The mixture A₁₀B₄ in a three-dimensional trap, with Gaussian forces

Ten bosons A of mass 1 and four bosons B of mass 3 move in ℝ³, each with p²/2m + ½mx² (ħ = ω = 1). A pair at distance r has V = 0 for AA, V = −0.2 exp(−r²) for AB and V = 0 for BB. E is the ground-state energy.

Bounds, including those on the pairs' levels, are rounded outwards (lower ones down, upper ones up). The gap and percentages come from the printed numbers.

The total mass is 10 + 12 = 22. Post's identity makes H − 3/2 a sum of pair terms ½wp² + ½kr² + V, with k = mm′/22 and w = (m + m′)²/(22mm′). Bazley's projection certifies their levels.
pair | number | k | w | √(wk) | first order | level ≥
AA | 45 | 1/22 | 2/11 | 0.09091 | 0.1364 + 0 | 0.1363
AB | 40 | 3/22 | 8/33 | 0.1818 | 0.2727 − 0.0561 | 0.2111
BB | 6 | 9/22 | 2/11 | 0.2727 | 0.4091 + 0 | 0.4090
So E ≥ 1.5 + 45 × 0.1363 + 40 × 0.2111 + 6 × 0.4090 = 18.5315.

The internal kinetic energy of A₁₀ and B₄ can be reshared, since any normalized mix of pᵢ − P/N, pⱼ − P′/N′ and two species' relative momentum is conjugate to r, with P and P′ their total momenta. A share s from N bosons of total mass M gives like pairs w = 4s/M, and n unlike pairs √w = Σ√(s(N − 1)²/Mn) + √((M + M′)²/22MM′n). A gives 0.37 (was 5/11) to AA and 0.63 (was 6/11) to AB; B gives 0.54 (was 5/11) to AB and 0.46 (was 6/11) to BB (0.19 s to optimize).
pair | w, rounded down | √(wk) | first order | level ≥
AA | 0.37 × 2/5 ≥ 0.14800 | 0.08202 | 0.1230 + 0 | 0.1230
AB | [√(0.63 × 81/400) + √(0.54 × 3/160) + √(11/2400)]² ≥ 0.27615 | 0.19405 | 0.2911 − 0.0530 | 0.2330
BB | 0.46 × 1/3 ≥ 0.15333 | 0.25045 | 0.3757 + 0 | 0.3756
Now E ≥ 1.5 + 45 × 0.1230 + 40 × 0.2330 + 6 × 0.3756 = 18.6086.

From above take exp(−½Σar²), with a = 0.046 for AA, 0.16 for AB and 0.41 for BB. A pair has ⟨r²⟩ = (3/2)R and ⟨exp(−r²)⟩ = (1 + R)^(−3/2), where R is its resistance in a network of conductances a. Modes within A have stiffness 10 × 0.046 + 4 × 0.16 = 1.1 and within B have stiffness 10 × 0.16 + 4 × 0.41 = 3.24. Energies are rounded up.
pair | R | (3/4)a(1/m + 1/m′) | (3/4)kR | ⟨V⟩ | all such pairs
AA | 2/1.1 ≈ 1.81818 | 0.069000 | 0.061984 | 0 | 5.894280
AB | (9/10)/1.1 + (3/4)/3.24 + 1/6.400 ≈ 1.205913 | 0.160000 | 0.123333 | −0.061044 | 8.891560
BB | 2/3.24 ≈ 0.617284 | 0.205000 | 0.189394 | 0 | 2.366364
With the centre of mass, E ≤ 18.6523.

So 18.6086 ≤ E ≤ 18.6523. The gap 0.0437 is 1.8% of the trial state's Σ|⟨V⟩| = 2.44, and resharing closed 64% of Post's. Gaussians of the unrounded widths overshoot the reshared levels by totals of 0.0015 for AA, 0.0415 for AB and 0.0005 for BB, leaving 0.0002 for the trial state's extra kinetic energy and rounding.

Changing only AB gives:
V for AB | A's share to AB | Post | reshared | upper
0.2 exp(−r²) | 0.46 | 23.027 | 23.084 | 23.151
−0.1 exp(−r²) | 0.59 | 19.819 | 19.837 | 19.853
−0.4 exp(−r²) | 0.7 | 15.623 | 15.953 | 16.083